A relativistic kinetic energy with a quadratic-plus-cubic potential on the line

(a) A particle on the line has H = √(p² + M²) + V with M = 0 and V = |x|³/2 − x²/4 (ħ = c = 1). Enclose its lowest energy E₀.
(b) As in (a), with V = |x|³ − x²/4.
(c) As in (a), with V = 4|x|³ − x²/4.

Bounds are rounded outwards (lower ones down, upper ones up). Gaps and percentages come from the rounded numbers as printed.

(a) As e^(−t|p|) preserves positivity, Barta's |p| ≥ (|p|φ)/φ holds for φ > 0. On the Poisson kernel b(b² + x²)^(−1), |p| acts as −∂/∂b. Take x > 0, since all terms are even.

φ = (9/4 + x²)^(−1) gives |p| ≥ (3/2 − 2x²/3)/(9/4 + x²). With U = V + (3/2 − 2x²/3)/(9/4 + x²),
  (4x² + 9)(U − 23/50) = 2x⁵ − x⁴ + 9x³/2 − 2027x²/300 + 93/50 = x(x − 5/6)²(2x² + 7x/3 + 7) + (4441/1350)(x − 3/4)² + 11x/150 + 23/2400 ≥ 0
so E₀ ≥ 23/50 = 0.46.

Upper bound. The state ψ = e^(−a²x²/2) has ⟨H⟩ = a/√π + 1/(2√π·a³) − 1/(8a²). That is least near a = 1.01, and a = 1 gives E₀ ≤ 1/√π + 1/(2√π) − 1/8 = 3/(2√π) − 1/8 < 0.722.

So 0.460 ≤ E₀ ≤ 0.722, a gap of 36% of the height above M + min V (0.728). Numerically (uncertified) E₀ ≈ 0.7184. On the same scale the lower bound misses it by 35%, and the upper by 0.49%.

(b) φ = (9/4 + x²)^(−1) gives |p| ≥ (3/2 − 2x²/3)/(9/4 + x²). With U = V + (3/2 − 2x²/3)/(9/4 + x²),
  (4x² + 9)(U − 7/12) = 4x⁵ − x⁴ + 9x³ − 29x²/4 + 3/4 = (x − 1/2)²(4x³ + 3x² + 11x + 3) + x/4 ≥ 0
so E₀ ≥ 7/12 > 0.583.

Upper bound. The state ψ = e^(−a²x²/2) has ⟨H⟩ = a/√π + 1/(√π·a³) − 1/(8a²). That is least near a = 1.25, and a = 4/3 gives E₀ ≤ 4/(3√π) + 27/(64√π) − 9/128 < 0.920.

So 0.583 ≤ E₀ ≤ 0.920, a gap of 37% of the height above M + min V (0.914). Numerically (uncertified) E₀ ≈ 0.9119. On the same scale the lower bound misses it by 36%, and the upper by 0.89%.

(c) φ = (1 + x²)^(−1) gives |p| ≥ (1 − x²)/(1 + x²). With U = V + (1 − x²)/(1 + x²),
  (x² + 1)(U − 11/12) = 4x⁵ − x⁴/4 + 4x³ − 13x²/6 + 1/12 = (x − 1/3)²(4x³ + 29x²/12 + 31x/6 + 5/12) + (16/27)(x − 1/4)² ≥ 0
so E₀ ≥ 11/12 > 0.916.

Upper bound. The state ψ = e^(−a²x²/2) has ⟨H⟩ = a/√π + 4/(√π·a³) − 1/(8a²). That is least near a = 1.83, and a = 7/4 gives E₀ ≤ 7/(4√π) + 256/(343√π) − 2/49 < 1.368.

So 0.916 ≤ E₀ ≤ 1.368, a gap of 33% of the height above M + min V (1.36). Numerically (uncertified) E₀ ≈ 1.3610. On the same scale the lower bound misses it by 33%, and the upper by 0.51%.